Weighted clusters for the spin-1/2 XXZ model on a modulated triangular lattice, J = (−1, 0.6), Δ = −2

Spins 1/2 sit on an infinite triangular lattice with a periodic pattern of couplings. Its 2D cell has three sites (A1 to A3), and A2(1,0) is A2 shifted by (1,0) cells. Each cell's nine bonds form two symmetry classes:
class 1, J₁ = −1: A1–A2, A1–A3, A2–A3 (making triangles)
class 2, J₂ = 0.6: A1–A2(1,0), A1–A2(1,−1), A1–A3(0,−1), A1–A3(1,−1), A2–A3(−1,0), A2–A3(0,−1) (making a connected net)
H = Σ J (SˣᵢSˣⱼ + SʸᵢSʸⱼ + Δ SᶻᵢSᶻⱼ) counts each bond once, with Δ = −2 and ħ = 1. Bound the ground-state energy per site, e.

Bounds are rounded outwards (lower ones down, upper ones up). Unless stated otherwise, gaps and percentages come from the printed numbers.

Let t₁, t₂ be the means of ⟨SˣSˣ + SʸSʸ⟩ over each class and z₁, z₂ those of ⟨SᶻSᶻ⟩ over each class. Then e = −t₁ + 1.2 t₂ + 2z₁ − 2.4 z₂. One bond splits by its total Sᶻ, with levels −1, 0, 0.5 in class 1; 0, 0.6, −0.3 in class 2. Term by term, e ≥ −1 − 2 × 0.3 = −1.6000.

Any state bounds e from above. These repeat a unit along the given cell vectors, perhaps with commuting or disjoint gates on top, so that interval arithmetic can evaluate them on the infinite lattice.
optimized unit | repeated by | e ≤
18 unentangled spins | (3,−3) (1,1) | −0.4428
18 spins with 54 commuting gates exp(−iθSᶻSᶻ), one a bond, in local axes | (3,−3) (1,1) | −0.5874
one 15-site and one 3-site cluster | (3,−3) (1,1) | −0.5955
one 15-site and one 3-site cluster joined by three 4-site and one 3-site gate | (3,−3) (1,1) | −0.6054

For Anderson's cluster bound, spread one cell's total couplings, −3 for t₁, 3.6 for t₂, 6 for z₁ and −7.2 for z₂, over the matching terms in a cluster, to make an operator W. Averaged over its symmetry copies, ⟨W⟩ = 3e in the ground state, so e ≥ λ/3 for its lowest eigenvalue λ. The weights can be tuned, and other terms added with weights that cancel over equivalent places, since neither changes that average. These are six of 50 clusters tried with tuned weights, each the best trade-off of bound and simplicity in its size range, except V, picked as a weaker contrast:
I, a class-2 bond with three of its eight neighbours: A1, A2(1,0), A3, A3(1,−1), A2
II, a class-2 bond with five of its eight neighbours: A1, A2(1,0), A3, A3(1,−1), A1(1,0), A2, A3(1,0)
III, a class-2 triangle with six of its nine neighbours: A1, A2(1,0), A3(1,−1), A3, A1(1,0), A2(1,−1), A2, A3(1,0), A1(1,−1)
IV, A1 with its six neighbours and five further sites: A1, A2(1,−1), A3(1,−1), A1(1,−1), A2(1,0), A3(0,−1), A2, A3, A1(1,0), A1(0,−1), A2(0,−1), A3(1,0)
V, a class-1 triangle with its nine neighbours: A1, A2, A3, A2(1,0), A3(0,−1), A1(−1,1), A1(−1,0), A1(0,1), A2(0,1), A3(−1,0), A2(1,−1), A3(1,−1)
VI, A1 with its six neighbours and seven further sites: A1, A2(1,−1), A3(1,−1), A1(1,−1), A2(1,0), A3(0,−1), A2, A3, A1(1,0), A1(0,−1), A2(2,−1), A3(1,−2), A2(0,−1), A3(1,0)

The table has certified lower bounds on e, with the number of free weights in brackets. The gap is from a row's best bound to the best trial state's energy, relative to that energy's magnitude, 0.6054.
cluster | sites | bonds by class | equal weights | tuned weights | added pair terms | added four-site terms | gap | seconds
I | 5 | 3+4 | −0.9155 | −0.7278 (10) | none free | −0.7277 (13) | 20% | <0.1
II | 7 | 6+5 | −0.8657 | −0.6810 (18) | −0.6720 (30) | −0.6651 (148) | 9.9% | 0.4
III | 9 | 9+6 | −0.8423 | −0.6659 (6) | −0.6620 (12) | −0.6594 (80) | 8.9% | 2
IV | 12 | 12+10 | −0.7785 | −0.6577 (20) | −0.6559 (48) | not run | 8.3% | 3
V | 12 | 6+18 | −0.8740 | −0.6680 (6) | −0.6597 (10) | not run | 9.0% | 1
VI | 14 | 12+16 | −0.7197 | −0.6542 (26) | −0.6462 (70) | not run | 6.7% | 23
On VI, tuned weights close 57% of the gap from −0.7197 and added pair terms 7.0%.

Number the sites of III from 1 to 9. Each row's terms share its weight evenly.
for | terms | equal weight | mean in a ground state of that W | tuned weight
t₁ | 1–4, 2–5, 3–6 | −1 | 0.045 | −1.39
t₁ | 1–7, 2–8, 3–9 | −1 | 0.135 | −2.04
t₁ | 4–7, 5–8, 6–9 | −1 | 0.285 | 0.43
t₂ | 1–2, 1–3, 2–3 | 1.8 | −0.009 | 3.25
t₂ | 1–6, 2–4, 3–5 | 1.8 | −0.019 | 0.35
z₁ | 1–4, 2–5, 3–6 | 2 | 0.191 | 3.09
z₁ | 1–7, 2–8, 3–9 | 2 | −0.201 | 0.88
z₁ | 4–7, 5–8, 6–9 | 2 | −0.237 | 2.03
z₂ | 1–2, 1–3, 2–3 | −3.6 | 0.227 | −4.16
z₂ | 1–6, 2–4, 3–5 | −3.6 | 0.196 | −3.04
Equal weights let z₁ be −0.237 on 4–7 but 0.191 on the equivalent 1–4. Tuning gives these two terms the weights 0.68 and 1.0, and both means become −0.078 in a mixture of the tuned W's lowest states. For total Sᶻ = 1/2, 3/2, 5/2, 7/2, 9/2, W's lowest levels are −1.9976, −1.9976, −1.4456, −0.8773, −0.3000. With these rounded weights, interval Cholesky factorization proves W ≥ −1.9977, so e ≥ −0.6659.

That optimum still tells apart operators that the lattice makes equivalent. Added terms equalize the sets (a), (b) and (c) in turn, each the best of up to four tried, using three of the six further free weights.
set | added terms | mean just before its turn | weight
(a) | Sᶻ₁Sᶻ₈, Sᶻ₃Sᶻ₇, Sᶻ₂Sᶻ₉ | −0.007 | 0.35
(a) | Sᶻ₄Sᶻ₅, Sᶻ₅Sᶻ₆, Sᶻ₄Sᶻ₆ | −0.034 | −0.35
(b) | Sᶻ₁Sᶻ₅, Sᶻ₃Sᶻ₄, Sᶻ₂Sᶻ₆ | 0.005 | −0.24
(b) | Sᶻ₄Sᶻ₈, Sᶻ₆Sᶻ₇, Sᶻ₅Sᶻ₉ | 0.028 | 0.24
(c) | SˣSˣ + SʸSʸ on 1–5, 2–6, 3–4 | −0.059 | 0.35
(c) | SˣSˣ + SʸSʸ on 4–8, 5–9, 6–7 | −0.079 | −0.35
The ten earlier weights are now −0.51, −2.81, 0.32, 2.38, 1.22, 4.11, −0.07, 1.96, −4.07, −3.13. With this rounding, W ≥ −1.9879, so e ≥ −0.6627, a gain of 0.0032. With unrounded weights, the three steps bring 37.6%, 26.7% and 35.7% of the gain. The table's −0.6620 comes from a separate certificate, with all twelve free weights tuned to seven decimals.

The best lower bound is the table's entry for VI with added pair terms, whose certificate isn't printed. So −0.6462 ≤ e ≤ −0.6054, which is 0.1626 to 0.2034 below the unentangled state's −0.4428. Diagonalizing 12 sites with periods (2,−2) (1,1) gives an uncertified −0.6335.
uncertified mean | optimum of cluster VI | best trial state | difference × coefficient in e
t₁ | 0.2925 | 0.3114 | −0.0189
t₂ | −0.0648 | −0.0708 | −0.0072
z₁ | −0.0795 | −0.0782 | 0.0026
z₂ | 0.0487 | 0.0220 | 0.0641
The last column adds up to 0.0406, which differs from cluster VI's gap of 0.0408 owing to rounding.

Retuning cluster IV, without added terms, at other values of Δ gives these bounds, beside its uncertified means:
Δ | e ≥ | t₁ | t₂ | z₁ | z₂
−3.5 | −0.8930 | 0.26 | −0.04 | −0.08 | 0.07
−3 | −0.8110 | 0.27 | −0.05 | −0.08 | 0.07
−2.5 | −0.7321 | 0.28 | −0.06 | −0.08 | 0.06
−1.5 | −0.5902 | 0.30 | −0.08 | −0.08 | 0.04
−1 | −0.5340 | 0.32 | −0.10 | −0.08 | 0.02
0 | −0.4680 | 0.31 | −0.13 | −0.07 | −0.02
Used as a trial state at another Δ, the original ground state has energy e + (−z₁ + 1.2 z₂)(Δ + 2), which can't be below that row's bound. Since e ≤ −0.6054, Δ = −1 gives −z₁ + 1.2 z₂ ≥ (−0.5340 + 0.6054)/1 ≥ 0.071 and Δ = −3.5 gives −z₁ + 1.2 z₂ ≤ (−0.8930 + 0.6054)/(−1.5) ≤ 0.192.